# Onsager's bound, improved by the squares of the random-phase approximation: one C–N σ bond and one lone pair of the molecule BC=C(C)N with its C3–N bond stretched to 1.60 Å

The molecule C₃H₈BN (SMILES BC=C(C)N, with its heavy atoms numbered from the left), with its C3–N bond stretched from 1.36 to 1.60 Å. We keep 4 electrons in 3 localized RHF/6-31G orbitals, and freeze the other 34. Filled in the mean field: 1 = σ(C3–N), 2 = p(N). Empty: 3 = σ*(C3–N).

H = Σ h_pq E_pq + ½ Σ (pq|rs) (E_pq E_rs − δ_qr E_ps), where E_pq = a†_p↑ a_q↑ + a†_p↓ a_q↓. It is defined by these rounded integrals, in millihartree, with h_pq = h_qp and (pq|rs) = (qp|rs) = (rs|pq). Any others are zero.
h11 = −2385, h22 = −2040, h33 = −1555, h12 = −83, h13 = 283, h23 = 32
(11|11) = 673, (11|22) = 511, (11|33) = 631, (22|22) = 637, (22|33) = 484, (33|33) = 648
(12|12) = 42, (13|13) = 171, (23|23) = 24
(11|12) = 9, (11|13) = −44, (11|23) = −13, (22|12) = 26, (22|13) = −132, (22|23) = −11, (33|12) = 7, (33|13) = −2, (33|23) = −12
(12|13) = −6, (12|23) = −25, (13|23) = −2

Proved bounds are rounded outwards, the gaps between them come from the printed numbers, and a number after “at most” is rounded up. Means, estimates and other approximate numbers below are rounded one at a time, so a list of them can miss its exact total in the last digit, and one that shows as zero may just be small. The bounds and gains that are used to compare choices come from unrounded coefficients, so a proof with rounded ones can differ from them. Choices that are combined are tuned again together, so their gains do not simply add.

The aim is to bound the lowest energy E of 4 electrons from below, by writing H as nonnegative operators plus a one-electron operator. Write E12 for E_pq with p = 1 and q = 2, n1 = E11, T12 = E12 + E21 and |A|² = A†A.

## The repulsion as a sum of squares

Measure the densities from their mean-field values: δn1 = n1 − 2, δn2 = n2 − 2 and δn3 = n3. Let X_pq be δn_p for p = q and T_pq for p < q, and W = ½ Σ (pq|rs) X_pq X_rs, summed over p ≤ q and r ≤ s. Then H − W = Σ h_pq E_pq + J − S. Here J is the mean field's Hartree potential less its Hartree energy, and S = ½ Σ (pr|rq) E_pq is the self-interaction:
J = −4664 + 2368 n1 + 2296 n2 + 2230 n3 + 70 T12 − 352 T13 − 48 T23
S = 443 n1 + 351.5 n2 + 421.5 n3 + 16.5 T12 − 35.5 T13 − 14.5 T23

Completing the square in each X in turn (a Cholesky factorization) writes W as a sum of squares of Hermitian operators, whose weights are all positive: δn1 337, δn2 125, δn3 28, T12 20, T13 49, T23 4.3. Dropping W, as Onsager did, leaves
H ≥ −4664 − 460 n1 − 95.5 n2 + 253.5 n3 − 29.5 T12 − 33.5 T13 − 1.5 T23
A one-electron operator is least when the lowest eigenvectors of its matrix are filled with two electrons each. Its eigenvalues, rounded down, are −464, −93.2 and 255, so E ≥ −4664 − 2·464 − 2·93.2 = −5778.4. Here and below, weights and slacks are shown rounded, but the weights' signs and the bounds on the eigenvalues were checked in exact arithmetic.

## A trial state

H is small enough to diagonalize numerically, so we use the ground state and its energy to choose a short trial state, allowing up to seven configurations and 26 determinants in all. For an upper bound, mix these configurations, where |220⟩ means a†_1↑ a†_1↓ a†_2↑ a†_2↓ acting on the vacuum, and so on:
φ1 = |220⟩
φ2 = |022⟩
The determinant |220⟩ has the energy −2·2385 − 2·2040 + 673 + 637 + 4·511 − 2·42 = −5580. By the Slater–Condon rules, the lower triangle of ⟨φi|H + 5580|φj⟩ is
φ1: 0
φ2: 171, 1563
Take ψ = 10 φ1 − φ2. Then ⟨ψ|H + 5580|ψ⟩ = −1857 and ⟨ψ|ψ⟩ = 101, so E ≤ −5580 − 1857/101 ≤ −5598.3.

## Where the slack is

Dropping W treats every X as if it could stay at zero. But in |220⟩ a transition density T_ia, from an orbital i to an emptier orbital a, has ⟨T_ia²⟩ = n_i − n_a, so the loss should be near ½ Σ (n_i − n_a)(ia|ia) = 171 + 24 = 195. The bounds are in fact about 180.1 apart, of which ⟨W⟩ in ψ is 162.5, and 17.5 is the one-electron operator's mean in ψ above its minimum. Rounding accounts for the remaining 0.1.

## Squares that nearly vanish on the ground state

The de-excitation E_ia gives zero on the mean-field state, so a square built around it wastes little. With a little T_ia added, w E_ia + c T_ia = (w + c) E_ia + c E_ai has the form of an annihilation operator of the random-phase approximation. For any C = Σ c_pq X_pq and w > 0,
|w E_ia + C|²/w = w E_ai E_ia + ½ (T_ia C + C T_ia) + C²/w + ½ [E_ai − E_ia, C].
The two middle terms come out of W. The commutator is a one-electron operator, by [E_pq, E_rs] = δ_qr E_ps − δ_ps E_rq. The first term has to be paid for by the gap between the two orbitals' levels, which are the coefficients of n_i and n_a in the bound on H above. The operator E_ai E_ia is at most 2, and vanishes if a is empty or i is full, so for any split w = u + v with u, v ≥ 0,
2u (2 − n_i) + 2v n_a − w E_ai E_ia ≥ 0.
Subtracting this from H raises level i by 2u and lowers level a by 2v. For an estimate take C = c T_ia alone. It uses up the term ½ K T_ia² of W, where K = (ia|ia), when c + c²/w = K/2, and its commutator c (n_a − n_i) then gains c for each electron that i has more than a. The levels meet when 2w + 2c reaches their gap Δ, which gives c = KΔ/(2K + 2Δ).

| excitation i → a | K | Δ | c | w | estimated gain |
| --- | --- | --- | --- | --- | --- |
| 1 → 3 | 171 | 713.5 | 69 | 288 | 138 |
| 2 → 3 | 24 | 349 | 11.2 | 163 | 22 |

Excitations that share an orbital have to share its distance from the Fermi level, so begin with the best set that share none, leaving out any that gains under a tenth as much as the largest. That is 1 → 3 alone, for an estimated gain of 138. Once T_ia² is used up, W can stay positive only if its other terms with T_ia go too. So each further X_pq enters C with about (ia|pq)/(1 + 2c/w), less whatever any other squares already take of that coupling. Since all the levels have to fit around one Fermi level, we take w and its split into u and v from a numerical optimization of every coefficient, and then tune them to suit this rule for C.

For 1 → 3 take u = 230 and v = 0:
920 − 460 n1 − 230 E31E13 ≥ 0
|230 E13 + C13|²/230 ≥ 0, with C13 = 66.3 T13 − 28 δn1 − 84 δn2 − δn3 − 4 T12 − T23
½ [E31 − E13, C13] = −66.3 n1 + 66.3 n3 + 0.5 T12 − 13.5 T13 − 2 T23

Subtract all these nonnegative operators from H. An exact Cholesky factorization confirms that what remains of W is still a sum of squares. Its terms in the T_ia² are roughly
0.088 T13² + 12 T23²
Dropping it leaves
H ≥ −5584 + 66.3 n1 − 95.5 n2 + 187.2 n3 − 30 T12 − 20 T13 + 0.5 T23
Its eigenvalues, rounded down, are −101, 68.3 and 190.5, so E ≥ −5584 − 2·101 + 2·68.3 = −5649.4.

The lower bound is at most 51.1 below the upper bound. Evaluating each nonnegative part in ψ shows where that slack lies.

| part | slack |
| --- | --- |
| the bound on E31E13 | 4.6 |
| the square for 1 → 3 | 11.7 |
| what remains of W | 25.4 |
| the one-electron part | 9.4 |

## What to add next

- A square for another excitation takes its exchange integral out of W, but competes for the same gaps.
- The bound on E_ai E_ia is loose when both electrons have moved from i to a. Squares of pair operators can put that slack to use. A plain square leaves a loss of K − 2c = K²/(K + Δ), which is roughly twice the pair's true correlation energy, so they should win back about half of that.
- Any sum q of the δn is an integer, so q(q + 1) ≥ 0 and q(q − 1) ≥ 0. Subtracting a multiple of the first spends some of W to lower those orbitals' levels, and of the second to raise them, which can leave more room for u and v.
- A leftover term in T_ia lets the one-electron part mix i and a without paying any repulsion. Centring the squares on another density adds that density's potential, which can cancel the term.

With every coefficient optimized numerically, the inequalities used so far would give about −5648.1. The table has a selection of candidates. The last column is how much each candidate would add to that, optimized in the same way (computed, not proved).

| candidate | evidence | gain |
| --- | --- | --- |
| a square for 2 → 3 | what remains of W's T23² term is 24 in ψ, and level 3 is now 283 above level 2 | 28.3 |
| pair squares for 1 → 3 | ½ K²/(K + Δ) ≈ 16.5 | 15.5 |
| a downward shift of levels 1 and 3 | now at 66 and 187 | 0.0 |
| an upward shift of levels 1 and 3 | now at 66 and 187 | 0.0 |
| new centres | T13 has the coefficient −20, and level 3 is now 121 above level 1 | 10.5 |

Go through the best candidates in order of gain, keeping each that still adds enough to those already kept, up to three now and two more in a second and last round. What counts as enough is set afresh in each round, from its best gain and the distance to the upper bound. Take a square for 2 → 3 and pair squares for 1 → 3, for a bound of about −5605.2. We also tried new centres on top of the two taken, but the gain was only 1.9.

After that the others would add: a downward shift of levels 1 and 3, 0.0; an upward shift of levels 1 and 3, 0.4; new centres, 1.9.

Take new centres as well, for a bound of about −5603.3.

## The improved proof

Start again from Onsager's form of H, with new weights and with operators D in place of the C. The weights are found as before, and the D follow the same rule as the C. With that rule and the rounding, the proof can fall short of the optimized bound.

With the pair operator P_p = a_p↓ a_p↑, the bound on E_ai E_ia still holds after subtracting 2u |P_i†|² + 2v |P_a|². Put in their place 2u |P_i† + t P_a†|² + 2v |P_a + t P_i|², which nearly vanish if −t is near the amplitude for moving the pair from i to a. Since 2 (P_a†P_i + P_i†P_a) = T_ia² − 2 E_ai E_ia + n_a − n_i, 2|P_i|² ≤ n_i and 2|P_a†|² ≤ 2 − n_a, that gives
2u (2 − n_i) + 2v n_a + ½ s (T_ia² + n_a − n_i) + u t² (2 − n_a) + v t² n_i − w E_ai E_ia ≥ 0,
where s = 2 (u + v) t and w = u + v + s. We round u t² and v t² up.

For 1 → 3 take u = 267, v = 0 and s = 65, so that t ≈ 0.12:
1076 − 566.5 n1 + 28.5 n3 + 32.5 T13² − 332 E31E13 ≥ 0
|332 E13 + D13|²/332 ≥ 0, with D13 = 46.4 T13 − 34 δn1 − 103 δn2 − 2 δn3 − 5 T12 − 1.2 T23
½ [E31 − E13, D13] = −46.4 n1 + 46.4 n3 + 0.6 T12 − 16 T13 − 2.5 T23

For 2 → 3 take u = 103 and v = 0:
412 − 206 n2 − 103 E32E23 ≥ 0
|103 E23 + D23|²/103 ≥ 0, with D23 = 10.8 T23 − 11 δn1 − 10 δn2 − 10 δn3 − 21 T12 − 0.4 T13
½ [E32 − E23, D23] = −10.8 n2 + 10.8 n3 + 0.2 T12 − 10.5 T13

To recentre, replace each X by X − x in the D and in what remains of W, and each E_ia in its square by E_ia − x_ia/2. These squares stay nonnegative, and the commutators don't change. The x are tuned numerically along with the weights, and x_ia tends to have the opposite sign to the leftover coefficient of T_ia:
−0.04 for δn1, 0.04 for δn3, 0.02 for T12, 0.02 for T13
The old squares minus the new ones is linear in the X, and joins the one-electron part. It is Σ (pq|rs) x_pq (X_rs − ½ x_rs) + ½ Σ (w − 2s) x_ia (T_ia − ½ x_ia). That comes to
11.0204 − 2.38 n1 − 3.2 n2 + 0.78 n3 + 0.64 T12 + 7 T13 − 0.5 T23

Subtract all these nonnegative operators from H. An exact Cholesky factorization confirms that what remains of W is still a sum of squares. Its terms in the T_ia² are roughly
0.11 T13² + 0.063 T23²
Dropping it leaves
H ≥ −6140.9796 + 150.52 n1 + 118.1 n2 + 168.58 n3 − 29.66 T12 + 0.5 T23
Its eigenvalues, rounded down, are 100.5, 167.9 and 168.6, so E ≥ −6140.9796 + 2·100.5 + 2·167.9 = −5604.1796.

The lower bound is at most 5.9 below the upper bound. Evaluating each nonnegative part in ψ shows where that slack lies.

| part | slack |
| --- | --- |
| the bound on E31E13 | 0.3 |
| the square for 1 → 3 | 0.6 |
| the bound on E32E23 | 0.0 |
| the square for 2 → 3 | 2.3 |
| what remains of W | 1.7 |
| the one-electron part | 0.8 |
| rounding of the total and of the rows above | 0.2 |

## Result

So, rounding outwards, −5604.2 ≤ E ≤ −5598.3 is proved for this Hamiltonian. The window is 5.9 millihartree wide, against the 18.3 by which the upper bound lies below the mean-field determinant. Diagonalizing in floating point gives E ≈ −5598.9, which isn't part of the proof.

# The same method for one C–N σ bond and one lone pair of the molecule BC=C(C)N with its C3–N bond stretched to 2.30 Å

The molecule C₃H₈BN (SMILES BC=C(C)N, with its heavy atoms numbered from the left), with its C3–N bond stretched from 1.36 to 2.30 Å. We keep 4 electrons in 3 localized RHF/6-31G orbitals, and freeze the other 34. Filled in the mean field: 1 = σ(C3–N), 2 = sp(N). Empty: 3 = σ*(C3–N).

H = Σ h_pq E_pq + ½ Σ (pq|rs) (E_pq E_rs − δ_qr E_ps), where E_pq = a†_p↑ a_q↑ + a†_p↓ a_q↓. It is defined by these rounded integrals, in millihartree, with h_pq = h_qp and (pq|rs) = (qp|rs) = (rs|pq). Any others are zero.
h11 = −1804, h22 = −1939, h33 = −1378, h12 = −88, h13 = 345, h23 = 35
(11|11) = 506, (11|22) = 449, (11|33) = 480, (22|22) = 682, (22|33) = 398, (33|33) = 531
(12|12) = 30, (13|13) = 165, (23|23) = 19
(11|12) = 14, (11|13) = −54, (11|23) = −13, (22|12) = 22, (22|13) = −157, (22|23) = −12, (33|12) = 11, (33|13) = 25, (33|23) = −12
(12|13) = −3, (12|23) = −22, (13|23) = 1

The aim is to bound the lowest energy E of 4 electrons from below, by writing H as nonnegative operators plus a one-electron operator.

## The repulsion as a sum of squares

Measure the densities from their mean-field values: δn1 = n1 − 2, δn2 = n2 − 2 and δn3 = n3. Then H − W = Σ h_pq E_pq + J − S.
J = −4172 + 1910 n1 + 2262 n2 + 1756 n3 + 72 T12 − 422 T13 − 50 T23
S = 350.5 n1 + 365.5 n2 + 357.5 n3 + 18.5 T12 − 25.5 T13 − 13.5 T23

Completing the square in each X in turn (a Cholesky factorization) writes W as a sum of squares of Hermitian operators, whose weights are all positive: δn1 253, δn2 142, δn3 36, T12 15, T13 29, T23 1.3. Dropping W, as Onsager did, leaves
H ≥ −4172 − 244.5 n1 − 42.5 n2 + 20.5 n3 − 34.5 T12 − 51.5 T13 − 1.5 T23
Its eigenvalues, rounded down, are −259.6, −37.5 and 30.5, so E ≥ −4172 − 2·259.6 − 2·37.5 = −4766.2.

## A trial state

H is small enough to diagonalize numerically, so we use the ground state and its energy to choose a short trial state, allowing up to seven configurations and 26 determinants in all. For an upper bound, mix these configurations, where |↑2↓⟩ means a†_1↑ a†_2↑ a†_2↓ a†_3↓ acting on the vacuum, and so on:
φ1 = |220⟩
φ2 = |022⟩
φ3 = |↑2↓⟩ − |↓2↑⟩
The determinant |220⟩ has the energy −2·1804 − 2·1939 + 506 + 682 + 4·449 − 2·30 = −4562. By the Slater–Condon rules, the lower triangle of ⟨φi|H + 4562|φj⟩ is
φ1: 0
φ2: 165, 695
φ3: −2, 156, 948
Take ψ = 50 φ1 − 12 φ2 + 2 φ3. Then ⟨ψ|H + 4562|ψ⟩ = −102016 and ⟨ψ|ψ⟩ = 2652, so E ≤ −4562 − 102016/2652 ≤ −4600.4.

## Where the slack is

Dropping W treats every X as if it could stay at zero. But in |220⟩ a transition density T_ia, from an orbital i to an emptier orbital a, has ⟨T_ia²⟩ = n_i − n_a, so the loss should be near ½ Σ (n_i − n_a)(ia|ia) = 165 + 19 = 184. The bounds are in fact about 165.8 apart, of which ⟨W⟩ in ψ is 121.9, and 43.9 is the one-electron operator's mean in ψ above its minimum.

## Squares that nearly vanish on the ground state

| excitation i → a | K | Δ | c | w | estimated gain |
| --- | --- | --- | --- | --- | --- |
| 1 → 3 | 165 | 265 | 51 | 82 | 102 |
| 2 → 3 | 19 | 63 | 7.3 | 24 | 15 |

Excitations that share an orbital have to share its distance from the Fermi level, so begin with the best set that share none, leaving out any that gains under a tenth as much as the largest. That is 1 → 3 alone, for an estimated gain of 102. Once T_ia² is used up, W can stay positive only if its other terms with T_ia go too. So each further X_pq enters C with about (ia|pq)/(1 + 2c/w), less whatever any other squares already take of that coupling.

For 1 → 3 take u = 42 and v = 0:
168 − 84 n1 − 42 E31E13 ≥ 0
|42 E13 + C13|²/42 ≥ 0, with C13 = 41.4 T13 − 18 δn1 − 53 δn2 + 8 δn3 − T12
½ [E31 − E13, C13] = −41.4 n1 + 41.4 n3 − 13 T13 − 0.5 T23

Subtract all these nonnegative operators from H. An exact Cholesky factorization confirms that what remains of W is still a sum of squares. Its terms in the T_ia² are roughly
0.29 T13² + 9.5 T23²
Dropping it leaves
H ≥ −4340 − 119.1 n1 − 42.5 n2 − 20.9 n3 − 34.5 T12 − 38.5 T13 − T23
Its eigenvalues, rounded down, are −143.3, −35.2 and −4.1, so E ≥ −4340 − 2·143.3 − 2·35.2 = −4697.

The lower bound is at most 96.6 below the upper bound.

| part | slack |
| --- | --- |
| the bound on E31E13 | 4.6 |
| the square for 1 → 3 | 25.5 |
| what remains of W | 26.2 |
| the one-electron part | 40.3 |

## What to add next

With every coefficient optimized numerically, the inequalities used so far would give about −4693.8. The table has a selection of candidates. The last column is how much each candidate would add to that, optimized in the same way (computed, not proved).

| candidate | evidence | gain |
| --- | --- | --- |
| a square for 2 → 3 | what remains of W's T23² term is 18 in ψ, and level 3 is now 22 above level 2 | 15.9 |
| pair squares for 1 → 3 | ½ K²/(K + Δ) ≈ 31.7 | 18.1 |
| an upward shift of levels 1 and 3 | now at −119 and −21 | 5.6 |
| a downward shift of level 2 | now at −43 | 5.7 |
| new centres | T13 has the coefficient −39, and level 3 is now 98 above level 1 | 46.0 |

Take new centres, pair squares for 1 → 3 and a square for 2 → 3, for a bound of about −4624.1.

After that the others would add: an upward shift of levels 1 and 3, 7.2; a downward shift of level 2, 7.5.

Take a downward shift of level 2 as well, for a bound of about −4616.6. We also tried an upward shift of levels 1 and 3 on top of that, but the gain was only 0.3.

## The improved proof

Start again from Onsager's form of H, with new weights and with operators D in place of the C.

For 1 → 3 take u = 68, v = 0 and s = 38, so that t ≈ 0.28:
282.8 − 155 n1 + 13.6 n3 + 19 T13² − 106 E31E13 ≥ 0
|106 E13 + D13|²/106 ≥ 0, with D13 = 44.6 T13 − 29 δn1 − 85 δn2 + 14 δn3 − 2 T12 + 0.4 T23
½ [E31 − E13, D13] = −44.6 n1 + 44.6 n3 − 0.2 T12 − 21.5 T13 − T23

For 2 → 3 take u = 27 and v = 0:
108 − 54 n2 − 27 E32E23 ≥ 0
|27 E23 + D23|²/27 ≥ 0, with D23 = 7.4 T23 − 8 δn1 − 7 δn2 − 8 δn3 − 14 T12 + 0.1 T13
½ [E32 − E23, D23] = −7.4 n2 + 7.4 n3 − 0.05 T12 − 7 T13 + 0.5 T23

To shift the levels take
99 δn2(δn2 + 1) ≥ 0

To recentre, replace each X by X − x in the D and in what remains of W, and each E_ia in its square by E_ia − x_ia/2. The x are tuned numerically along with the weights, and x_ia tends to have the opposite sign to the leftover coefficient of T_ia:
−0.14 for δn1, −0.04 for δn2, 0.2 for δn3, 0.16 for T12, 0.02 for T13, 0.08 for T23
The old squares minus the new ones is linear in the X, and joins the one-electron part. It is Σ (pq|rs) x_pq (X_rs − ½ x_rs) + ½ Σ (w − 2s) x_ia (T_ia − ½ x_ia), less 2λ q(x)(q − ½ q(x)) for each shift λ q(q ± 1), where q(x) is q at X = x. That comes to
−10.5972 + 7.32 n1 − 3.2 n2 + 24.38 n3 + 2.34 T12 + 22.04 T13 − T23

Subtract all these nonnegative operators from H. An exact Cholesky factorization confirms that what remains of W is still a sum of squares. Its terms in the T_ia² are roughly
0.13 T13² + 0.070 T23²
Dropping it leaves
H ≥ −4375.3972 − 37.58 n1 − 83.3 n2 − 20.72 n3 − 31.91 T12 − 0.96 T13 − 2 T23
Its eigenvalues, rounded down, are −99.8, −21.2 and −20.7, so E ≥ −4375.3972 − 2·99.8 − 2·21.2 = −4617.3972.

The lower bound is at most 17.0 below the upper bound.

| part | slack |
| --- | --- |
| the bound on E31E13 | 0.4 |
| the square for 1 → 3 | 3.5 |
| the bound on E32E23 | 0.0 |
| the square for 2 → 3 | 5.1 |
| 99 δn2(δn2 + 1) | 0.0 |
| what remains of W | 6.0 |
| the one-electron part | 2.0 |

## Result

So, rounding outwards, −4617.4 ≤ E ≤ −4600.4 is proved for this Hamiltonian. The window is 17.0 millihartree wide, against the 38.4 by which the upper bound lies below the mean-field determinant. Diagonalizing in floating point gives E ≈ −4601.2, which isn't part of the proof.

# The same method for one C–N σ bond and one lone pair of the molecule BC=C(C)N with its C3–N bond stretched to 3.40 Å

The molecule C₃H₈BN (SMILES BC=C(C)N, with its heavy atoms numbered from the left), with its C3–N bond stretched from 1.36 to 3.40 Å. We keep 4 electrons in 3 localized RHF/6-31G orbitals, and freeze the other 34. Filled in the mean field: 1 = σ(C3–N), 2 = sp(N). Empty: 3 = σ*(C3–N).

H = Σ h_pq E_pq + ½ Σ (pq|rs) (E_pq E_rs − δ_qr E_ps), where E_pq = a†_p↑ a_q↑ + a†_p↓ a_q↓. It is defined by these rounded integrals, in millihartree, with h_pq = h_qp and (pq|rs) = (qp|rs) = (rs|pq). Any others are zero.
h11 = −1438, h22 = −1996, h33 = −1167, h12 = −51, h13 = 393, h23 = 30
(11|11) = 388, (11|22) = 409, (11|33) = 382, (22|22) = 750, (22|33) = 344, (33|33) = 439
(12|12) = 34, (13|13) = 188, (23|23) = 24
(11|12) = 13, (11|13) = −48, (11|23) = −12, (22|12) = 1, (22|13) = −186, (22|23) = −5, (33|12) = 9, (33|13) = 42, (33|23) = −12
(12|23) = −28, (13|23) = 1

The aim is to bound the lowest energy E of 4 electrons from below, by writing H as nonnegative operators plus a one-electron operator.

## The repulsion as a sum of squares

Measure the densities from their mean-field values: δn1 = n1 − 2, δn2 = n2 − 2 and δn3 = n3. Then H − W = Σ h_pq E_pq + J − S.
J = −3912 + 1594 n1 + 2318 n2 + 1452 n3 + 28 T12 − 468 T13 − 34 T23
S = 305 n1 + 404 n2 + 325.5 n3 + 7.5 T12 − 17 T13 − 8.5 T23

Completing the square in each X in turn (a Cholesky factorization) writes W as a sum of squares of Hermitian operators, whose weights are all positive: δn1 194, δn2 159, δn3 26, T12 16, T13 22, T23 0.091. Dropping W, as Onsager did, leaves
H ≥ −3912 − 149 n1 − 82 n2 − 40.5 n3 − 30.5 T12 − 58 T13 + 4.5 T23
Its eigenvalues, rounded down, are −181.2, −79 and −11.4, so E ≥ −3912 − 2·181.2 − 2·79 = −4432.4.

## A trial state

H is small enough to diagonalize numerically, so we use the ground state and its energy to choose a short trial state, allowing up to seven configurations and 26 determinants in all. For an upper bound, mix these configurations, where |↑2↓⟩ means a†_1↑ a†_2↑ a†_2↓ a†_3↓ acting on the vacuum, and so on:
φ1 = |220⟩
φ2 = |022⟩
φ3 = |↑2↓⟩ − |↓2↑⟩
φ4 = |↑↓2⟩ − |↓↑2⟩
φ5 = |2↑↓⟩ − |2↓↑⟩
The determinant |220⟩ has the energy −2·1438 − 2·1996 + 388 + 750 + 4·409 − 2·34 = −4162. By the Slater–Condon rules, the lower triangle of ⟨φi|H + 4162|φj⟩ is
φ1: 0
φ2: 188, 353
φ3: 2, 182, 666
φ4: −2, −66, −2, 1032
φ5: 2, 0, 60, −514, 478
Take ψ = 50 φ1 − 24 φ2 + 5 φ3 − 2 φ4 − 2 φ5. Then ⟨ψ|H + 4162|ψ⟩ = −279470 and ⟨ψ|ψ⟩ = 3142, so E ≤ −4162 − 279470/3142 ≤ −4250.9.

## Where the slack is

Dropping W treats every X as if it could stay at zero. But in |220⟩ a transition density T_ia, from an orbital i to an emptier orbital a, has ⟨T_ia²⟩ = n_i − n_a, so the loss should be near ½ Σ (n_i − n_a)(ia|ia) = 188 + 24 = 212. The bounds are in fact about 181.5 apart, of which ⟨W⟩ in ψ is 93.1, and 88.3 is the one-electron operator's mean in ψ above its minimum. Rounding accounts for the remaining 0.1.

## Squares that nearly vanish on the ground state

| excitation i → a | K | Δ | c | w | estimated gain |
| --- | --- | --- | --- | --- | --- |
| 1 → 3 | 188 | 108.5 | 34.4 | 20 | 69 |
| 2 → 3 | 24 | 41.5 | 7.6 | 13 | 15 |

Excitations that share an orbital have to share its distance from the Fermi level, so begin with the best set that share none, leaving out any that gains under a tenth as much as the largest. That is 1 → 3 alone, for an estimated gain of 69. Once T_ia² is used up, W can stay positive only if its other terms with T_ia go too. So each further X_pq enters C with about (ia|pq)/(1 + 2c/w), less whatever any other squares already take of that coupling.

For 1 → 3 take u = 8 and v = 0:
32 − 16 n1 − 8 E31E13 ≥ 0
|8 E13 + C13|²/8 ≥ 0, with C13 = 23.4 T13 − 7 δn1 − 27 δn2 + 6 δn3
½ [E31 − E13, C13] = −23.4 n1 + 23.4 n3 − 6.5 T13

Subtract all these nonnegative operators from H. An exact Cholesky factorization confirms that what remains of W is still a sum of squares. Its terms in the T_ia² are roughly
2.2 T13² + 12 T23²
Dropping it leaves
H ≥ −3944 − 109.6 n1 − 82 n2 − 63.9 n3 − 30.5 T12 − 51.5 T13 + 4.5 T23
Its eigenvalues, rounded down, are −151.3, −81.5 and −22.9, so E ≥ −3944 − 2·151.3 − 2·81.5 = −4409.6.

The lower bound is at most 158.7 below the upper bound.

| part | slack |
| --- | --- |
| the bound on E31E13 | 3.0 |
| the square for 1 → 3 | 28.6 |
| what remains of W | 38.1 |
| the one-electron part | 89.1 |
| rounding of the total and of the rows above | −0.1 |

## What to add next

With every coefficient optimized numerically, the inequalities used so far would give about −4408.2. The table has a selection of candidates. The last column is how much each candidate would add to that, optimized in the same way (computed, not proved).

| candidate | evidence | gain |
| --- | --- | --- |
| a square for 2 → 3 | what remains of W's T23² term is 19 in ψ, and level 3 is now 18 above level 2 | 20.4 |
| pair squares for 1 → 3 | ½ K²/(K + Δ) ≈ 59.6 | 8.0 |
| an upward shift of levels 1 and 3 | now at −110 and −64 | 8.3 |
| a downward shift of level 2 | now at −82 | 10.3 |
| new centres | T13 has the coefficient −52, and level 3 is now 46 above level 1 | 103.0 |

Take new centres, for a bound of about −4305.2.

After that the others would add: a square for 2 → 3, 9.8; pair squares for 1 → 3, 12.3; an upward shift of levels 1 and 3, 1.5; a downward shift of level 2, 2.0.

Take pair squares for 1 → 3 and a square for 2 → 3 as well, for a bound of about −4284.9.

## The improved proof

Start again from Onsager's form of H, with new weights and with operators D in place of the C.

For 1 → 3 take u = 15, v = 0 and s = 16, so that t ≈ 0.53:
68.6 − 38 n1 + 3.7 n3 + 8 T13² − 31 E31E13 ≥ 0
|31 E13 + D13|²/31 ≥ 0, with D13 = 38.3 T13 − 14 δn1 − 53 δn2 + 12 δn3 + 0.2 T23
½ [E31 − E13, D13] = −38.3 n1 + 38.3 n3 − 0.1 T12 − 13 T13

For 2 → 3 take u = 11 and v = 0:
44 − 22 n2 − 11 E32E23 ≥ 0
|11 E23 + D23|²/11 ≥ 0, with D23 = 7.2 T23 − 5 δn1 − 2 δn2 − 5 δn3 − 12 T12 + 0.1 T13
½ [E32 − E23, D23] = −7.2 n2 + 7.2 n3 − 0.05 T12 − 6 T13 + 1.5 T23

To recentre, replace each X by X − x in the D and in what remains of W, and each E_ia in its square by E_ia − x_ia/2. The x are tuned numerically along with the weights, and x_ia tends to have the opposite sign to the leftover coefficient of T_ia:
−0.36 for δn1, −0.12 for δn2, 0.54 for δn3, 0.44 for T12, −0.14 for T13, 0.18 for T23
The old squares minus the new ones is linear in the X, and joins the one-electron part. It is Σ (pq|rs) x_pq (X_rs − ½ x_rs) + ½ Σ (w − 2s) x_ia (T_ia − ½ x_ia). That comes to
−13.8556 + 27.8 n1 − 25.9 n2 + 54.18 n3 + 9.98 T12 + 36.21 T13 − 8.71 T23

Subtract all these nonnegative operators from H. An exact Cholesky factorization confirms that what remains of W is still a sum of squares. Its terms in the T_ia² are roughly
0.38 T13² + 0.086 T23²
Dropping it leaves
H ≥ −4038.4556 − 44.9 n1 − 78.7 n2 − 35.52 n3 − 20.37 T12 − 2.79 T13 − 5.71 T23
Its eigenvalues, rounded down, are −89.1, −35.4 and −34.8, so E ≥ −4038.4556 − 2·89.1 − 2·35.4 = −4287.4556.

The lower bound is at most 36.6 below the upper bound.

| part | slack |
| --- | --- |
| the bound on E31E13 | 0.2 |
| the square for 1 → 3 | 6.6 |
| the bound on E32E23 | 0.0 |
| the square for 2 → 3 | 14.3 |
| what remains of W | 11.0 |
| the one-electron part | 4.3 |
| rounding of the total and of the rows above | 0.2 |

## Result

So, rounding outwards, −4287.5 ≤ E ≤ −4250.9 is proved for this Hamiltonian. The window is 36.6 millihartree wide, against the 88.9 by which the upper bound lies below the mean-field determinant. Diagonalizing in floating point gives E ≈ −4251.2, which isn't part of the proof.